The ground-state spin of Mn₁₂ as a triangulated polyhedron with 12 vertices

Sites 1, 2, 3, 4, 7, 8, 9, 10 are Mn⁴⁺ (s = 3/2); sites 5, 6, 11, 12 are Mn³⁺ (s = 2). H = Σ J Sᵢ·Sⱼ over 30 bonds (model values, cm⁻¹):
J = 30 on 1–5, 1–11, 2–11, 2–12, 3–6, 3–12, 4–5, 4–6, 5–8, 5–9, 6–7, 6–8, 7–12, 9–11, 10–11, 10–12
J = 20 on 1–2, 1–4, 2–3, 2–4, 3–4, 7–8, 7–10, 8–9, 8–10, 9–10
J = 12 on 5–11, 6–12
J = −4 on 5–6, 11–12
Without diagonalizing, which total spin from 0 to 20 has the least energy E(S)? M is the total Sᶻ.

Bounds are rounded outwards (lower ones down, upper ones up). Differences and the percentage come from the printed bounds.

Lieb–Mattis fails on the loop 1–2–4–1, with its 3 antiferromagnetic bonds. A best collinear state turns 2, 5, 6, 10 down and frustrates 1–4, 1–11, 3–4, 3–12, 7–8, 7–12, 8–9, 9–11, for an energy −2018 + 2×540 = −938 and |M| = 6. Others tie with it at |M| = 0 and 3.

S(A) sums the spins on the sites A, and a ⊗ b → c gives the sizes of two spins and of their sum. In a coupled state Sᵢ acts as gᵢS(A) (projection theorem), with g = 1 at first. Joining A to B adds the energy K times the product S(A)·S(B), where K = Σ J gᵢgⱼ over the bonds between them:
  Align S(1,3,7,9) to 6: g = 1/4.
  Align S(2,5,6,10) to 7: g = 3/14 for s = 3/2 and 2/7 for s = 2, inner bonds −4×4 = −16.
  Align S(4,8,11,12) to 7: g = 3/14 for s = 3/2 and 2/7 for s = 2, inner bonds −4×4 = −16.
  S(2,5,6,10) with S(4,8,11,12), 7 ⊗ 7 → 4: product (20 − 56 − 56)/2 = −46, K = 2×20×(3/14)×(3/14) + 8×30×(3/14)×(2/7) + 2×12×(2/7)×(2/7) = 906/49, energy −41676/49; g scales by 1/2 and 1/2.
  S(1,3,7,9) with S(2,4,5,6,8,10,11,12), 6 ⊗ 4 → 2: product (6 − 42 − 20)/2 = −28, K = 8×20×(3/28)×(1/4) + 8×30×(1/7)×(1/4) = 90/7, energy −360.
So min E ≤ −2×16 − 41676/49 − 360 = −60884/49, with S = 2. A matrix-product state certifies E(1) ≤ −1389.9. Any sector with a lower bound above that is out.

Split H − 113M into solvable pieces and their symmetry images, whose minima add up to a lower bound. M′ is a piece's own M:
  15 S₂·S₄ − 30M′ is least at 3/2 ⊗ 3/2 → 1: 15×(−2.75) − 30×1 = −71.25; likewise S₈·S₁₀
  −4 S₅·S₆ is least at 2 ⊗ 2 → 4: 4×(−4) = −16; likewise S₁₁·S₁₂
  2.5 S₂·S(4,11,12) is least at 3/2 ⊗ 11/2 → 4: 2.5×(−9.75) = −24.375; likewise S₄·S(2,5,6), S₈·S(5,6,10) and S₁₀·S(8,11,12)
  4 S₅·S(1,9) − 12M′ is least at 2 ⊗ 3 → 2: 4×(−6) − 12×2 = −48; likewise S₆·S(3,7), S₁₁·S(1,9) and S₁₂·S(3,7)
  10 S(1,2,11)² − 40M′ is least at spin 1: 10×2 − 40×1 = −20 [8 images]
  3 S(1,5,11)² − 9M′ is least at spin 1/2: 3×0.75 − 9×(1/2) = −2.25; likewise S(3,6,12)², S(5,9,11)² and S(6,7,12)²
  7.5 S(2,10)·S(11,12) − 3M′ is least at 3 ⊗ 4 → 1: 7.5×(−15) − 3×1 = −115.5; likewise S(4,8)·S(5,6)
Bonds in several pieces get their full J: 20 + 6 + 4 = 30 on 1–5; 15 + 2×2.5 = 20 on 2–4; 20 + 7.5 + 2.5 = 30 on 2–11; 2×6 = 12 on 5–11 (and bonds equivalent by symmetry). The pieces' fields total 2×40 + 2×12 + 9 = 113 on 1, 3, 7, 9; 2×40 + 30 + 3 = 113 on 2, 4, 8, 10; 2×40 + 12 + 2×9 + 3 = 113 on 5, 6, 11, 12. Subtract the squares' s(s+1) terms, 1269. The sum is −2×71.25 − 2×16 − 4×24.375 − 4×48 − 8×20 − 4×2.25 − 2×115.5 − 1269 = −2133, so at M = S, E(S) ≥ −2133 + 113S. That reaches −1389.9 at S ≈ 6.58, and excludes S ≥ 7.

A moment bound minimizes ⟨H⟩ requiring only ⟨O†O⟩ ≥ 0 for spin polynomials O of a given degree (at degree 3, scalars and vectors on connected sites), and that S² acts as S(S+1) in the moments used. Optimality adds two facts about a sector's lowest state: ⟨[H, Sᵢ·Sⱼ×Sₖ]⟩ = 0, and ⟨[O, [H, O]]⟩ ≥ 0 for O = Σ c Sᵢ·Sⱼ. Certified bounds on E(S) (costs are for S = 1), with a dash where one wasn't run:
S | multiplets | degree 1 (15 moments, <0.1 s) ≥ | degree 2 (348, 0.3 s) ≥ | + optimality (348, 0.5 s) ≥ | + degree 3 (3865, 24 s) ≥ | trial ≤
0 | 98,130 | −1803.0 | −1409.3 | −1404.5 | −1386.3 | −1381.8
1 | 279,966 | −1826.4 | −1416.8 | −1412.1 | −1395.3 | −1389.9
2 | 421,886 | −1834.2 | −1410.7 | −1406.3 | −1390.7 | −1386.5
3 | 507,423 | −1819.7 | −1383.5 | – | – | –
4 | 532,081 | −1783.7 | −1333.4 | – | – | –
5 | 502,886 | −1726.7 | −1260.0 | – | – | –
6 | 435,046 | −1649.5 | −1168.5 | – | – | –
The spins not listed are already excluded.

Degree 1 removes none; degree 2 removes S = 3 to 6; optimality removes none; degree 3 removes S = 0. E(1) is enclosed to 5.4 cm⁻¹ (0.39% of 1389.9). The bounds don't decide between S = 1 and 2. The trial energy for S = 2 is 3.4 cm⁻¹ above that for 1, and E(2) is enclosed to 4.2. The collinear 0, 3 and 6 are ruled out.

Uncertified mean ⟨Sᶻᵢ⟩ at M = S = 1 in the last relaxation (trial state in brackets): 0.77 (0.78) on {1,3,7,9}, 0.06 (0.06) on {2,4,8,10}, −0.58 (−0.59) on {5,6,11,12}.